Building the Kantorovich potential of seven electrons on 7 sites of a Lieb lattice

A finite lattice model has seven electrons, at most two per site. The sites are A (1,0), B (2,0), C (3,0), D (1,1), E (0,2), F (1,2), G (2,2):

    A B C
    D
  E F G

The softened Coulomb pair energy 120/√(r² + 2) is rounded to w = 69, 60, 49, 45, 38, 31 at squared distances r² = 1, 2, 4, 5, 8, 13. A pair on one site has w = 85. The mean occupations are ρ = A 0.6, B 1.9, C 0.6, D 0.8, E 0.6, F 1.9, G 0.6. A plan is a mixture of configurations (lists of occupied sites) with these means, and V is the least mean repulsion of any plan. No quantum state with these occupations has less.

The pair energies are
   A  B  C  D  E  F  G
A 85 69 49 69 45 49 45
B    85 69 60 38 45 49
C       85 45 31 38 45
D          85 60 69 60
E             85 69 49
F                85 69
G                   85

Given any potential u on the sites, call a configuration's repulsion minus its sum of u its net energy. If c is the lowest of the 393 net energies, averaging gives V ≥ c + Σ u_i ρ_i. Start from the Hartree potential Σ_j w_ij ρ_j, rounded: u = A 414, B 430, C 365, D 454, E 377, F 437, G 407. The lowest is ABCDEFG, with c = 1122 − 414 − 430 − 365 − 454 − 377 − 437 − 407 = −1762, so V ≥ −1762 + 2948.3 = 1186.3.

If every lowest configuration has at most k electrons in a set S, but ρ(S) > k, raising u on S by δ gains δ(ρ(S) − k), until a fuller configuration ties. Each step scans many sets for an S with a large gain. It lists the configurations that are lowest, then one that ties with them soonest and its present net energy.
1. S = B has ρ = 1.9 but gets 1 from ABCDEFG. ABBDEFG has 2 there, at 1191 − 414 − 430 − 430 − 454 − 377 − 437 − 407 = −1758, so δ = 4. Now u = (414, 434, 365, 454, 377, 437, 407), c = −1766, V ≥ 1189.9.
2. S = ABCDFG has ρ = 6.4 but gets 6 from ABBDEFG, ABCDEFG, BBCDEFF, BBCDEFG. ABBDFFG has 7 there, at 1254 − 414 − 434 − 434 − 454 − 437 − 437 − 407 = −1763, so δ = 3. Now u = (417, 437, 368, 457, 377, 440, 410), c = −1784, V ≥ 1191.1.
3. S = ABC has ρ = 3.1 but gets 3 from ABBDEFG, ABBDFFG, ABCDEFG, ABCDFFG, BBCDEFF, BBCDEFG. ABBCEFF has 4 there, at 1139 − 417 − 437 − 437 − 368 − 377 − 440 − 440 = −1777, so δ = 7. Now u = (424, 444, 375, 457, 377, 440, 410), c = −1805, V ≥ 1191.8.
4. S = EFG has ρ = 3.1 but gets 3 from ABBCEFF, ABBDEFG, ABBDFFG, ABCDEFG, ABCDFFG, BBCDEFF, BBCDEFG. ABBEFFG has 4 there, at 1175 − 424 − 444 − 444 − 377 − 440 − 440 − 410 = −1804, so δ = 1. Now u = (424, 444, 375, 457, 378, 441, 411), c = −1808, V ≥ 1191.9.

The lowest configurations can now be mixed into ρ, and such a plan attains the bound:
probability | configuration | repulsion | sum of u
0.3 | ABBDFFG | 1254 | 3062
0.3 | BBCDEFF | 1172 | 2980
0.1 | ABBCEFF | 1139 | 2947
0.1 | ABBEFFG | 1175 | 2983
0.1 | ABCDFFG | 1185 | 2993
0.1 | BBCDEFG | 1142 | 2950
Hence V = 0.3·1254 + 0.3·1172 + 0.1·1139 + 0.1·1175 + 0.1·1185 + 0.1·1142 = 1191.9, which is 282.24 below the mean field, ½Σ_ij w_ij ρ_i ρ_j = 1474.14. Relative to that 282.24, the gap was 2.0% initially, 0.71% after step 1, 0.28% after step 2 and 0.035% after step 3.

A state with this density exceeds V by its mean net energy above c. The next configurations are ABBCDFF (3 above), ABBCFFG (3 above), BBCDFFG (3 above), BBCDDFF (4 above), ABBCEFG (5 above) and AABCFFG (7 above). So any state with this density, quantum or classical, whose repulsion is at most 1192.2 has at least 90% of its probability on the eight lowest ones.